Model of an ion on its second red and first blue sidebands with a Stark term: lowest level of a sector

A doublet (σz = ±1, σ₊ = σ₋† = |↑⟩⟨↓|) couples to an untruncated oscillator a. In units of a's quantum,
H = a†a + 1.5σz + 0.5σz a†a + 0.2(a²σ₊ + a†²σ₋) + 0.6(a†σ₊ + aσ₋).
Enclose the lowest energy E among the states that H connects to |0,↑⟩ (no quanta).

Bounds are rounded outwards (lower ones down, upper ones up). Gaps, misses and percentage errors come from the printed numbers.

aσ₋ annihilates |0,↑⟩, and a†²σ₋ and a†σ₊ alternately generate |0,↑⟩, |2,↓⟩, |3,↑⟩, |5,↓⟩, |6,↑⟩, …. In this chain d(n) = ⟨n|H|n⟩ and β(n) = ⟨n−1|H|n⟩², counting sites from 0.
|3j,↑⟩: d(2j) = 3j + 1.5 + 0.5(3j) = 4.5j + 1.5, β(2j) = 0.36(3j).
|3j+2,↓⟩: d(2j+1) = (3j+2) − 1.5 − 0.5(3j+2) = 1.5j − 0.5, β(2j+1) = 0.04(3j+2)(3j+1).
Thus d = 1.5, −0.5, 6, 1, 10.5, 2.5, 15, 4, … and β = 0, 0.08, 1.08, 0.8, 2.16, 2.24, 3.24, 4.4, ….

For any weight q > 0, a link can lower the energy by at most qψ(n)² + (β/q)ψ(n−1)², by a completed square. So H ≥ diag R, with R(n) = d(n) − q(n) − β(n+1)/q(n+1) and q(0) = 0. The weights q(2j) = 3j and q(2j+1) = 0.08(3j+2) give
R(2j) = 4.5j + 1.5 − 3j − 0.5(3j+1) = 1,
R(2j+1) = 1.5j − 0.5 − 0.08(3j+2) − 0.36 = 1.26j − 1.02.
So R = 1, −1.02, 1, 0.24, 1, … and E ≥ R(1) = −1.02.

Now keep sites 0 to 4 exact. For the tail, q(2j) = 1.25(3j) and q(2j+1) = 0.25(3j+2) give
R(2j) = 4.5j + 1.5 − 1.25(3j) − 0.16(3j+1) = 0.27j + 1.34,
R(2j+1) = 1.5j − 0.5 − 0.25(3j+2) − 0.288 = 0.75j − 1.288.
Beyond site 4, R(n) ≥ R(5) = 0.212 ≥ x = −0.7111, so there the pivots of H − x, eliminated inwards by p(n) = d(n) − x − β(n+1)/p(n+1), are at least q(n). From q(5) = 2, rounding down:
p(4): 11.2111 − 2.24/2 → 10.0911
p(3): 1.7111 − 2.16/10.0911 → 1.497
p(2): 6.7111 − 0.8/1.497 → 6.1766
p(1): 0.2111 − 1.08/6.1766 → 0.0362
p(0): 2.2111 − 0.08/0.0362 → 0.0011
All are positive, so E ≥ −0.7111. The state ψ = (26, −200, 34, −20, 3) has Σψ² = 42241 and Σdψ² = 1014 − 20000 + 6936 + 400 + 94.5 = −11555.5, and the links subtract 2(5200√0.08 + 6800√1.08 + 680√0.8 + 60√2.16) ≥ 18467.8, so ⟨H⟩ ≤ (−11555.5 − 18467.8)/42241 ≤ −0.7107.

The coupling lowers the level by S = d(1) − E ≈ 0.211. Each row is a separate certificate, whose pivots keep more digits than the worked ones.
last site kept | lower (pivots) | upper (chain cut there) | gap/S | time
1 | −0.83 | −0.53 | 1.4 | 3 ms
2 | −0.714 | −0.697 | 0.081 | 3 ms
3 | −0.7118 | −0.7092 | 0.012 | 3 ms
4 | −0.71104 | −0.71083 | 0.0010 | 3 ms
6 | −0.7109630 | −0.7109618 | 5.7e-6 | 3 ms
7 | −0.710962542 | −0.710962499 | 2.0e-7 | 3 ms

The bound −1.02 misses by 146% of S, of which 32% is ⟨R⟩ − R(1) and 68% the dropped squares. Uncertified, ⟨a†a⟩ ≈ 2.03 and ⟨σz⟩ ≈ −0.915.

Second-order perturbation theory about site 1 gives −0.5 − 0.08/2 − 1.08/6.5 ≈ −0.7062, which is too high by 2.3% of S.

With the couplings scaled by λ, new round weights, and the miss and S taken from each row's upper bound:
λ | bound from the least R | E | its miss/S
0.25 | −0.5325 | [−0.5130, −0.5129] | 152%
0.5 | −0.6300 | [−0.5519, −0.5518] | 151%
1.5 | −1.700 | [−0.993, −0.992] | 144%
2 | −2.580 | [−1.435, −1.434] | 123%
3 | −5.82 | [−3.52, −3.51] | 77%